Weighted cluster bounds for the ionic Hubbard model on a chain with triangles, hexagons and four sites per cell at n = 1

Spin-½ electrons move on an infinite one-dimensional lattice with sites A, B, C and D in each cell. Each cell's bonds, with the far end's cell offset in brackets, are of five types:
  α: A–C
  β: A–D
  γ: B–C
  δ: C–D
  ζ: A–B(1), B–A(1)
Coordination numbers are 4 for A, 3 for B and C, and 2 for D.

  H = −Σ_bonds t T_ij + Σ_sites [U d_i + ε n_i],

with T_ij = Σ_σ (c†_iσ c_jσ + h.c.), n_i = n_i↑ + n_i↓ and d_i = n_i↑ n_i↓. Here t = 1 and U = 10; ε = 3 on A; ε = −3 on B, C and D. There is n = 1 electron per site, and e is the ground-state energy per site. How well do clusters of 2 to 8 sites, and stars, bound e from below?

Bounds are rounded outwards (lower ones down, upper ones up), and levels are rounded down unless marked “about”. Unless stated otherwise, gaps and percentages come from the printed numbers.

Single bonds. Sharing each site's terms equally among its bonds writes H − μ Σ n_i, with μ = 1, as a sum of two-site operators h.
  α, 1 per cell (1 = A, 2 = C): h = −T_12 + 2.5 d_1 + (10/3) d_2 + 0.5 n_1 − (4/3) n_2. With N = 0 to 4 electrons the lowest levels are 0, −5/12 − (1/12)√265 ≥ −1.7733, −1.9608, 5/3 − 0.5√5 ≥ 0.5486 and 25/6.
  β, 1 per cell (1 = A, 2 = D): h = −T_12 + 2.5 d_1 + 5 d_2 + 0.5 n_1 − 2 n_2. The levels are 0, −0.75 − 0.25√41 ≥ −2.3508, 0.75 − 0.25√161 ≥ −2.4222, 0.5 and 4.5.
  γ, 1 per cell (1 = B, 2 = C): h = −T_12 + (10/3)(d_1 + d_2) − (4/3)(n_1 + n_2). The levels are 0, −7/3, −1 − (1/3)√61 ≥ −3.6035, −5/3 and 4/3.
  δ, 1 per cell (1 = C, 2 = D): h = −T_12 + (10/3) d_1 + 5 d_2 − (4/3) n_1 − 2 n_2. The levels are 0, −5/3 − (1/3)√10 ≥ −2.7208, −5/3 − (1/3)√55 ≥ −4.1388, −5/6 − 0.5√5 ≥ −1.9514 and 5/3.
  ζ, 2 per cell (1 = A, 2 = B): the same h as α.
A cell has ⟨Σ n_i⟩ = 4, so e ≥ [−1.9608 − 2.4222 − 3.6035 − 4.1388 + 2 × (−1.9608) + 1 × 4]/4 ≥ −3.0118.

Stars. Give each site its own terms, with μ = 4, and half of each of its bonds. Its neighbours then enter through a single orbital 2, with hopping ½√(Σt²).
  A: Σt² = 4 × 1², so h = −T_12 + 10 d_1 − n_1, with lowest level −2.1344 at N = 2.
  B: Σt² = 3 × 1², so h = −√0.75 T_12 + 10 d_1 − 7 n_1, with lowest level −7.6123 at N = 2.
  C: Σt² = 3 × 1², so h = −√0.75 T_12 + 10 d_1 − 7 n_1, with lowest level −7.6123 at N = 2.
  D: Σt² = 2 × 1², so h = −√0.5 T_12 + 10 d_1 − 7 n_1, with lowest level −7.4265 at N = 2.
So e ≥ [−2.1344 − 7.6123 − 7.6123 − 7.4265 + 4 × 4]/4 ≥ −2.1964.

Upper bounds come from trial states. Uncorrelated sites, filled at random so as to minimize just the on-site terms, have energy −1.5. A Hartree–Fock state in a doubled cell (local spins up to 0.47, hardly any net spin) gives e ≤ −1.8450. Matrix-product states of bond dimension 16, 40 and 100 give e ≤ −1.9077, −1.9169 and −1.9196. A gap is the distance from a lower bound to −1.9196, relative to the energy −1.5 + 1.9196 = 0.4196 gained over the uncorrelated sites.

Anderson's clusters. Averaging a ground state over the lattice's symmetries keeps its energy and gives equivalent terms equal means. So if a cluster operator h has the same total coefficient, for each type of term, as one cell of H − μ Σ n_i, then 4e − 4μ = ⟨h⟩, which is at least the lowest level λ of h over all sectors of particle number and Sᶻ. Each bound has its own best μ, and a cluster's means refer to a mixture of the lowest states of h with the right density. Several clusters (I, II, …) may share h, and then their λ add. In equal sharing, each of them counts once for every symmetric copy that it has per cell. The table gives the lower bound on e when each total is shared equally, and when the shares are optimized. Sites are named by position, so B1 is site B of cell 1.
row | sites | shape | bonds | largest sector | equal weights | optimized | gap | seconds
(a) | A0 C0 D0; A0 B1 C1 | triangle; path | 1α 1β 1δ; 1γ 1ζ | 9 | −2.3950 | −2.3160 | 94% | 0.1
(b) | A0 B0 C0 D0; A0 C0 D0 B1 | triangle, one dangling site; triangle, one dangling site | 1α 1β 1γ 1δ; 1α 1β 1δ 1ζ | 36 | −2.4655 | −2.2589 | 81% | 0.3
(c) | A0 B0 C0 D0; A0 B1 C1 A2 | triangle, one dangling site; star | 1α 1β 1γ 1δ; 1γ 2ζ | 36 | −2.2671 | −2.1160 | 47% | 0.2
(d) | A0 B0 C0 D0 A1 | triangle, two dangling sites | 1α 1β 1γ 1δ 1ζ | 100 | −2.2722 | −2.2564 | 80% | 0.1
(e) | A0 B0 C0 D0 B1 | triangle, two dangling sites | 1α 1β 1γ 1δ 1ζ | 100 | −2.2596 | −2.2270 | 73% | 0.1
(f) | A0 B0 C0 D0 A1 B1 | triangle, three dangling sites | 1α 1β 1γ 1δ 2ζ | 400 | −2.1666 | −2.1549 | 56% | 0.5
(g) | B0 A1 B1 C1 D1 B2 | triangle, three dangling sites | 1α 1β 1γ 1δ 2ζ | 400 | −2.0595 | −2.0482 | 31% | 0.3
(h) | A0 B0 C0 D0 A1 B1 C1 | triangle, 6-ring | 2α 1β 2γ 1δ 2ζ | 1225 | −2.1839 | −2.1433 | 53% | 2
(i) | B0 C0 A1 B1 C1 D1 B2 | triangle, four dangling sites | 1α 1β 2γ 1δ 2ζ | 1225 | −2.0485 | −2.0112 | 22% | 2
(j) | A0 B0 C0 D0 A1 B1 C1 D1 | two triangles, 6-ring | 2α 2β 2γ 2δ 2ζ | 4900 | −2.1384 | −2.1384 | 52% | 6
With equal weights (b), (d), (h) and (j) each lose to some smaller cluster. Optimized, (g) with 6 sites beats every equal-weight row. At equal size, optimized (i) beats (h) despite having fewer bonds.

Number the sites as listed, from 1. Row (a) has bonds α 12, β 13, δ 23 in I and γ 23, ζ 12 in II. Its optimized weights, at μ = 2.42, round to
  h on I = −T_12 − T_13 − T_23 + 2.64 d_1 + 8.22 d_2 + 10 d_3 + 0.07 n_1 − 4.67 n_2 − 5.42 n_3.
  h on II = −T_23 − 2 T_12 + 7.36 d_1 + 10 d_2 + 1.78 d_3 + 0.51 n_1 − 5.42 n_2 − 0.75 n_3.
With 0, 1, 2, … electrons the lowest levels are about 0.00, −6.41, −11.105, −11.109, −8.59, −4.43, 0.82 on I; 0.00, −6.20, −7.834, −7.836, −6.68, −1.02, 7.82 on II. The proved minima give e ≥ [−11.1089 − 7.8356 + 2.42 × 4]/4 ≥ −2.3162. A separate certificate, not shown, has less rounded coefficients, and its own minima over all particle numbers give −2.3160.

Row (c) has bonds α 13, β 14, γ 23, δ 34 in I and γ 23, ζ 12 24 in II. Its optimized weights, at μ = 3.67, round to
  h on I = −T_13 − T_14 − 0.28 T_23 − T_34 + 4.02 d_1 − 0.14 d_2 + 9.18 d_3 + 10 d_4 − 0.25 n_1 + 0.06 n_2 − 5.9 n_3 − 6.67 n_4.
  h on II = −0.72 T_23 − 2(T_12 + T_24)/2 + 5.98(d_1 + d_4)/2 + 10.14 d_2 + 0.82 d_3 − 0.42(n_1 + n_4)/2 − 6.73 n_2 − 0.77 n_3.
The levels are about 0.00, −7.62, −13.48, −13.972, −13.969, −13.964, −11.41, −7.09, −2.46 on I; 0.00, −7.10, −8.65, −9.176, −9.178, −9.02, −6.81, −3.51, 1.10 on II. The proved minima give e ≥ [−13.9719 − 9.1782 + 3.67 × 4]/4 ≥ −2.1176. A separate certificate with less rounded coefficients gives −2.1160.

Row (g) has bonds α 24, β 25, γ 34, δ 45, ζ 12 26. Its optimized weights, at μ = 5.34, round to
  h = −T_24 − T_25 − T_34 − T_45 − 2(T_12 + T_26)/2 + 10 d_2 + 4.87(d_1 + d_6)/2 + 5.13 d_3 + 10 d_4 + 10 d_5 − 2.34 n_2 − 3.6(n_1 + n_6)/2 − 4.74 n_3 − 8.34 n_4 − 8.34 n_5.
The levels are about 0.00, −9.73, −17.83, −22.62, −26.08, −28.23, −29.553, −29.549, −29.12, −28.08, −25.79, −22.91, −14.72. The proved minimum gives e ≥ [−29.5531 + 5.34 × 4]/4 ≥ −2.0483. A separate certificate with less rounded coefficients gives −2.0482.

Row (i) has bonds α 35, β 36, γ 12 45, δ 56, ζ 13 37. In its certificate, at μ = 5.09, h is the sum over rows of the coefficient times the average of the operators.
operators | equal share | mean at equal shares (uncertified) | optimized coefficient, rounded
T_ij on γ bonds, total −1:
  T_12 | 1/2 | 0.75 | −0.49
  T_45 | 1/2 | 0.71 | −0.51
T_ij on ζ bonds, total −2:
  T_13 | 1/2 | 0.77 | −1.19
  T_37 | 1/2 | 0.99 | −0.81
d_i on B, total 10:
  d_1 | 1/3 | 0.11 | 6.5
  d_4 | 1/3 | 0.07 | 1.99
  d_7 | 1/3 | 0.14 | 1.51
d_i on C, total 10:
  d_2 | 1/2 | 0.04 | 1.67
  d_5 | 1/2 | 0.12 | 8.33
n_i on B, total −8.09:
  n_1 | 1/3 | 1.06 | −5.02
  n_4 | 1/3 | 1.05 | −1.82
  n_7 | 1/3 | 1.12 | −1.25
n_i on C, total −8.09:
  n_2 | 1/2 | 1.02 | −1.67
  n_5 | 1/2 | 1.07 | −6.42
The terms that leave no choice add −T_35 − T_36 − T_56 + 10 d_3 + 10 d_6 − 2.09 n_3 − 8.09 n_6.
The levels are about 0.00, −8.85, −15.69, −21.03, −23.71, −25.59, −27.25, −28.405, −28.404, −28.34, −27.92, −26.84, −24.14, −21.18, −12.72. The proved minimum gives e ≥ [−28.4050 + 5.09 × 4]/4 ≥ −2.0113. A separate certificate with less rounded coefficients gives −2.0112. Equal weights let ⟨T_37⟩ exceed ⟨T_13⟩ by 0.22, and the optimum brings both to about 0.84.

Reweighting (i) gains 0.0373, or 29% of its gap at equal weights. By the unrounded bounds of separate runs, reweighting only d_i gives 25% of that gain, only n_i gives 8% and only T_ij gives 5%. Reweighting all but d_i gives 11%, all but n_i gives 33% and all but T_ij gives 77%.

The gap 0.0916 of (i) splits among the terms of H by the difference of their uncertified means:
term | coefficient per site | mean in the bound | in the best trial state | part of the gap
T_ij on α bonds | −0.25 | 0.4092 | 0.5993 | −0.048
T_ij on β bonds | −0.25 | 0.4403 | 0.7785 | −0.085
T_ij on γ bonds | −0.25 | 0.7511 | 0.6327 | 0.030
T_ij on δ bonds | −0.25 | 0.4937 | 0.1765 | 0.079
T_ij on ζ bonds | −0.5 | 0.8420 | 0.4484 | 0.197
d_i on A | 2.5 | 0.0252 | 0.0140 | −0.028
d_i on B | 2.5 | 0.1169 | 0.0810 | −0.090
d_i on C | 2.5 | 0.0821 | 0.0823 | 0.001
d_i on D | 2.5 | 0.0622 | 0.0764 | 0.036
n_i on A | 0.75 | 0.8116 | 0.8113 | −0.0002
n_i on B | −0.75 | 1.0884 | 1.0574 | 0.023
n_i on C | −0.75 | 1.0522 | 1.0630 | −0.008
n_i on D | −0.75 | 1.0478 | 1.0684 | −0.015

Result: −2.0112 ≤ e ≤ −1.9196, a gap of 22%. The lower bound comes from the separate certificate for row (i). The best mean-field energy found, −1.8450, is too high by 0.0746 to 0.1662.